H₂⁺ at a bond length of 1 in a spheroidal cavity: a moment bootstrap for the energy, and which identities to add

An electron moves around two fixed nuclei on the z axis: A, of charge 1, at z = −0.5, and B, of charge 1, at z = 0.5. Its distances are a from A and b from B. A hard wall confines it to a + b ≤ 2. E is the ground-state energy. In atomic units, without the constant Coulomb energy between A and B,
  H = −∇²/2 + V, with V = −1/a − 1/b.
A large variational calculation gives E ≈ 2.12073 (computed). The task is to prove a lower bound without a basis set.

Use the prolate spheroidal coordinates λ = a + b and μ = a − b, and let p = λ² − μ², so that 1 ≤ λ ≤ 2, −1 ≤ μ ≤ 1 and V = −4λ/p. The lowest state is unique and has no nodes, so it is a function of λ and μ that is even in μ. With Δ = ∇²,
  |∇λ|² = 4(λ² − 1)/p, |∇μ|² = 4(1 − μ²)/p, ∇λ·∇μ = 0, Δλ = 8λ/p, Δμ = −8μ/p.

Let ψ be the lowest state, ⟨X⟩ the mean of X with weight |ψ|², and g = ∇ ln ψ. For any function f, ⟨f(H − E)⟩ = 0, which after integrating by parts reads
  ⟨f|g|²/2 + f(V − E) − Δf/4⟩ = 0.
For any vector field Y, integrating by parts gives
  ⟨Y·g + div Y/2⟩ = 0,
where div(h∇v) = ∇h·∇v + hΔv. Here Y and ∇f must stay bounded near the charges, have no jumps, and grow at most like a power, so that no boundary term is left. The bootstrap keeps a few of these identities, forgets that they come from a wave function, and allows any probability distribution of the configuration and of g that satisfies them. The bound is the lowest energy of any allowed distribution. An identity that this distribution already satisfies can't improve it alone. One that it violates may not either, if other distributions tie with it. To prove a bound, add the identities with multipliers, so that f and Y become sums. Completing the square in g gives
  ⟨f(V − E) − Δf/4 + div Y/2 − |Y|²/(2f)⟩ ≤ 0, provided that f ≥ 0.
So if the function in these brackets is nowhere negative with E₀ in place of E, then (E − E₀)⟨f⟩ ≥ 0, and E ≥ E₀. “Proved” means that this was verified rigorously for all configurations by Bernstein subdivision. Proved bounds are rounded down, and the gaps and their percentages come from the bounds and E as printed. Limits are for ε → 0⁺, and a vanishing probability can still add to a mean that is large there. The distributions are rounded, so they meet even the kept identities only to within about 3% of their terms.

Each round scans a list of 26 simple identities for single additions, taking each f with its matching Y. It also looks for groups, by adding all the identities up to some degree and, if they gain, dropping the least useful in turn. It sets aside additions that gain too little, are numerically doubtful, or would bring more than 6 new identities or 17 in all. Of the rest it keeps the one with the largest estimate of ln(old gap/new gap)/(n + 1), even if another has a better bound. Here n is the number of identities added, and the gap is to the computed E. Any other additions shown are picked afterwards, and only if their bounds are worse and don't nearly tie. The tests on the distributions also come afterwards, and play no part in the choice.

Start with (1) and (2):
  (1) f = 1: ⟨|g|²⟩/2 − 4⟨λ/p⟩ − E = 0.
  (2) Y = ∇λ: ⟨∇λ·g⟩ + 4⟨λ/p⟩ = 0.
With f = 1 and Y = ∇λ, E ≥ −2 is proved, which leaves a gap of 4.1 to the computed E.
The allowed distribution with the lowest energy is about this one (computed), which no wave function has:
  probability 0.62 at λ = 1.5, μ = 1 (on the axis, 0.25 from B), with g = −∇λ
  probability 0.38 at λ = 2, μ = 1 (at the wall, on the axis, 0.50 from B), with g = −∇λ

Round 1. Some of the candidate identities, tested on this distribution with E = −2:
  (3) Y = λ³∇λ: ⟨λ³∇λ·g⟩ + 10⟨λ⁴/p⟩ − 6⟨λ²/p⟩ = 0.
    Here the left side is −20.5 + 45.4 − 9.7 ≈ 15.2.
  (4) f = λ³: ⟨λ³|g|²⟩/2 + 6⟨λ/p⟩ − 12⟨λ³/p⟩ − 4⟨λ⁴/p⟩ − E⟨λ³⟩ = 0.
    Here the left side is 10.3 + 6.0 − 32.2 − 18.2 + 10.3 ≈ −23.8.
  (5) Y = μ∇μ: ⟨μ∇μ·g⟩ + 2⟨1/p⟩ − 6⟨μ²/p⟩ = 0.
    Here the left side is 0 + 1.25 − 3.74 ≈ −2.49.
  (6) Y = λ∇λ: ⟨λ∇λ·g⟩ + 6⟨λ²/p⟩ − 2⟨1/p⟩ = 0.
    Here the left side is −6.76 + 9.74 − 1.25 ≈ 1.73.
Adding identities to those kept so far would give (computed):
  (3) and (4): E ≥ 0.4
  (5): E ≥ −1.5
  (6): E ≥ −1.9
Keep (3) and (4). Leaving one of them out would give, for example (computed):
  (3) alone: E ≥ −1.5
  (4) alone: E ≥ −0.2
With f = 1 − 0.12λ³ and Y = (0.95 − 0.1λ³)∇λ, E ≥ 0.39 is proved, which leaves a gap of 1.7.
The allowed distribution with the lowest energy is about this one (computed), which no wave function has:
  probability 0.88 at λ = 1.33, μ = 0 (in the midplane), with g = −0.996∇λ
  probability 0.12 at λ = 2, μ = 0 (at the wall, in the midplane), with g = −3.75∇λ

Round 2. Some of the candidate identities, tested on this distribution with E = 0.39:
  (7) Y = μ²∇λ: ⟨μ²∇λ·g⟩ + 4⟨λμ²/p⟩ = 0.
    Here the left side is 0 + 0 ≈ 0.00.
  (5) as above.
    Here the left side is 0 + 1.05 + 0 ≈ 1.05.
  (8) f = λ: ⟨λ|g|²⟩/2 − 2⟨λ/p⟩ − 4⟨λ²/p⟩ − E⟨λ⟩ = 0.
    Here the left side is 6.07 − 1.44 − 4.00 − 0.55 ≈ 0.08.
  (6) as above.
    Here the left side is −4.73 + 6.00 − 1.05 ≈ 0.22.
  (9) f = λ²: ⟨λ²|g|²⟩/2 + 2⟨1/p⟩ − 6⟨λ²/p⟩ − 4⟨λ³/p⟩ − E⟨λ²⟩ = 0.
    Here the left side is 11.5 + 1.1 − 6.0 − 5.6 − 0.8 ≈ 0.2.
  (10) Y = λ²∇λ: ⟨λ²∇λ·g⟩ + 8⟨λ³/p⟩ − 4⟨λ/p⟩ = 0.
    Here the left side is −8.1 + 11.3 − 2.9 ≈ 0.3.
  (11) Y = λμ∇μ: ⟨λμ∇μ·g⟩ + 2⟨λ/p⟩ − 6⟨λμ²/p⟩ = 0.
    Here the left side is 0 + 1.44 + 0 ≈ 1.44.
Adding identities to those kept so far would give (computed):
  (7): no gain (meaning under about 1% of what is left to gain)
  (5), (6), (8), (9) and (10): E ≥ 1.26
  (6): E ≥ 0.52
  (10): E ≥ 0.53
  (11): E ≥ 0.48
Keep (5), (6), (8), (9) and (10). With f = 1 − 2.1λ + 1.6λ² − 0.3996λ³ and Y = (0.52 − 1.7λ + 1.8λ² − 0.537λ³)∇λ + 0.02μ∇μ, E ≥ 1.23 is proved, which leaves a gap of 0.89.
One more round was tried, but did not end in a better proved bound.

With 9 identities, the gap is 22% of the first one.